Order of two Bloch levels at Z in a tetragonal lattice with space group P4/n

A particle in the infinite continuum has H = −∇² + V, with

V = 0.6 C₁ + 0.2 C₂ + 0.4 C₃
C₁ = cos z
C₂ = cos 2x + cos 2y
C₃ = sin(2x − y) sin z − sin(x + 2y) sin z

The coordinates are the phases bᵢ·r of the cell's reciprocal basis, so ∇² = ∂x² + ∂y² + 1.5∂z², with energies in units of ħ²b₁²/2m. Reciprocal vectors G = (h, j, l) have integer entries, and |G|² = h² + j² + 1.5l².

At Bloch vector k = (0, 0, 1/2), sector A is even under (x, y, z) → (−x, −y, −z) and (−y, x + π, −z). Sector B is even under (−y + π, x, z), and odd under (−x, −y, −z). Bound their lowest levels, E_A and E_B, and Δ = E_B − E_A.

Bounds are rounded outwards (lower ones down, upper ones up). Percentages and bounds on Δ come from the printed numbers.

Term by term V ≥ −(0.6×1 + 0.2×2 + 0.4×2) = −1.8, and subdividing the cell proves V ≥ v = −1.41.

Sector A has symmetrized waves of kinetic energy 0.375, 1.375, 2.375, …, of which eight are needed.

function | kinetic energy t | mean square
f₁ = cos(z/2) | 0.375 | 1/2
f₂ = cos(3z/2) | 3.375 | 1/2
f₃ = cos 2x cos(z/2) + cos 2y cos(z/2) | 4.375 | 1/2
f₄ = sin(2x − y) sin(z/2) − sin(x + 2y) sin(z/2) | 5.375 | 1/2
f₅ = cos 2x cos(3z/2) + cos 2y cos(3z/2) | 7.375 | 1/2
f₆ = sin(2x − y) sin(3z/2) − sin(x + 2y) sin(3z/2) | 8.375 | 1/2
f₇ = cos(5z/2) | 9.375 | 1/2
f₈ = sin(2x − y) sin(5z/2) − sin(x + 2y) sin(5z/2) | 14.375 | 1/2

C₁f₁ = (1/2) f₁ + (1/2) f₂
C₂f₁ = f₃
C₃f₁ = (1/2) f₄ + (1/2) f₆
Vf₁ = 0.3 f₁ + 0.3 f₂ + 0.2 f₃ + 0.2 f₄ + 0.2 f₆
C₁f₂ = (1/2) f₁ + (1/2) f₇
C₂f₂ = f₅
C₃f₂ = −(1/2) f₄ + (1/2) f₈
Vf₂ = 0.3 f₁ − 0.2 f₄ + 0.2 f₅ + 0.3 f₇ + 0.2 f₈

So f₁ has energy θ = 0.375 + 0.3 = 0.675, and squared couplings (after normalization) w₂ = 0.3² = 0.09, w₃ = 0.2² = 0.04, w₄ = 0.2² = 0.04 and w₆ = 0.2² = 0.04. Orthogonal to f₁ and f₂, H ≥ t + v ≥ 1.375 − 1.41 = −0.035. So E = −0.036 is a lower bound if the Schur complement of H − E on f₁ and f₂ is nonnegative. Each other function lowers that by at most the product of its couplings over t + v − E, which leaves 1/2 × [[a, b], [b, c]], with
a = 0.711 − 0.04/3.001 − 0.04/4.001 − 0.04/7.001 ≥ 0.6819
c = 3.411 − 0.04/4.001 − 0.04/6.001 − 0.09/8.001 − 0.04/13.001 ≥ 3.38
|b| = |0.3 + 0.04/4.001| ≤ 0.31
As a > 0 and ac ≥ b², E_A ≥ −0.036. From above, f₁ + u f₂ has energy (0.675 + 0.6 u + 3.375 u²)/(1 + u²), and u = −0.11 gives E_A ≤ 0.643.

Sector B starts at t = 0.375, 1.375, 2.375, …, of which eight are needed.

function | t | mean square
g₁ = sin(z/2) | 0.375 | 1/2
g₂ = sin(3z/2) | 3.375 | 1/2
g₃ = cos 2x sin(z/2) + cos 2y sin(z/2) | 4.375 | 1/2
g₄ = sin(2x − y) cos(z/2) − sin(x + 2y) cos(z/2) | 5.375 | 1/2
g₅ = cos 2x sin(3z/2) + cos 2y sin(3z/2) | 7.375 | 1/2
g₆ = sin(2x − y) cos(3z/2) − sin(x + 2y) cos(3z/2) | 8.375 | 1/2
g₇ = sin(5z/2) | 9.375 | 1/2
g₈ = sin(2x − y) cos(5z/2) − sin(x + 2y) cos(5z/2) | 14.375 | 1/2

C₁g₁ = −(1/2) g₁ + (1/2) g₂
C₂g₁ = g₃
C₃g₁ = (1/2) g₄ − (1/2) g₆
Vg₁ = −0.3 g₁ + 0.3 g₂ + 0.2 g₃ + 0.2 g₄ − 0.2 g₆
C₁g₂ = (1/2) g₁ + (1/2) g₇
C₂g₂ = g₅
C₃g₂ = (1/2) g₄ − (1/2) g₈
Vg₂ = 0.3 g₁ + 0.2 g₄ + 0.2 g₅ + 0.3 g₇ − 0.2 g₈

Here θ = 0.375 − 0.3 = 0.075, and w₂ = 0.3² = 0.09, w₃ = 0.2² = 0.04, w₄ = 0.2² = 0.04 and w₆ = 0.2² = 0.04. Keeping g₁ and g₂, with E = −0.036 below 1.375 − 1.41:
a = 0.111 − 0.04/3.001 − 0.04/4.001 − 0.04/7.001 ≥ 0.0819
c = 3.411 − 0.04/4.001 − 0.04/6.001 − 0.09/8.001 − 0.04/13.001 ≥ 3.38
|b| = |0.3 − 0.04/4.001| ≤ 0.2901
As a > 0 and ac ≥ b², E_B ≥ −0.036. From above, g₁ + u g₂ has energy (0.075 + 0.6 u + 3.375 u²)/(1 + u²), and u = −0.09 gives E_B ≤ 0.048.

So far −0.679 ≤ Δ ≤ 0.084, which leaves the order open. Now let P project on a sector's n functions of least kinetic energy, listed above or not. Ritz's upper bound ignores the rest. Schur's lower bound keeps the couplings to them, but lowers V to −1.41 among them. Aronszajn's lowers W = V + 1.41 ≥ 0 to WP(PWP)⁻¹PW, and also bounds the second level, which Temple's inequality needs.

sector | n | Ritz (upper) | Schur | Aronszajn | Temple | (upper − best lower)/splitting | time
A | 1 | 0.68 | −0.04 | −0.04 | no bound | 122% | 5 ms
A | 3 | 0.675 | 0.574 | 0.580 | −0.233 | 16% | 5 ms
A | 9 | 0.6211 | 0.6151 | 0.6152 | 0.4969 | 1.0% | 5 ms
A | 20 | 0.61632 | 0.61620 | 0.61620 | 0.61155 | 0.020% | 7 ms
A | 46 | 0.6162168 | 0.6162150 | 0.6162150 | 0.6160928 | 0.00031% | 12 ms
B | 1 | 0.08 | −0.04 | −0.04 | no bound | 20% | 4 ms
B | 3 | 0.075 | −0.001 | 0.004 | −0.077 | 12% | 4 ms
B | 9 | 0.0323 | 0.0256 | 0.0257 | 0.0005 | 1.1% | 3 ms
B | 20 | 0.026779 | 0.026703 | 0.026704 | 0.026083 | 0.013% | 4 ms
B | 46 | 0.02671177 | 0.02671098 | 0.02671098 | 0.02669906 | 0.00013% | 9 ms

Hence −0.58950582 ≤ Δ ≤ −0.58950323, and B is lower. Among all the levels at this k (uncertified), E_A is band 2 and E_B is band 1.

First-order perturbation theory gives Δ = −0.6. Second order gives 0.675 − 0.09/3 − 0.04/4 − 0.04/5 − 0.04/8 ≈ 0.6220 for A, which is provably too high, by about 0.98% of |Δ|. For B it gives 0.075 − 0.09/3 − 0.04/4 − 0.04/5 − 0.04/8 ≈ 0.0220, which is provably too low, by about 0.80% of |Δ|.

Against E_A ≈ 0.61622, at n = 9 the Ritz value, 0.62104, is 0.00482 too high and the Schur bound, 0.61516, is 0.00106 too low. The omitted part of the state has mean kinetic energy 8.4 and mean potential −0.1 (uncertified), where the bound assumes −1.41. Giving every omitted function the least of their kinetic energies, 7.375, makes the Schur bound 0.61399, which multiplies its error by 2.1. Using the floor −1.8 instead makes the Schur bound 0.61477, which multiplies its error by 1.4.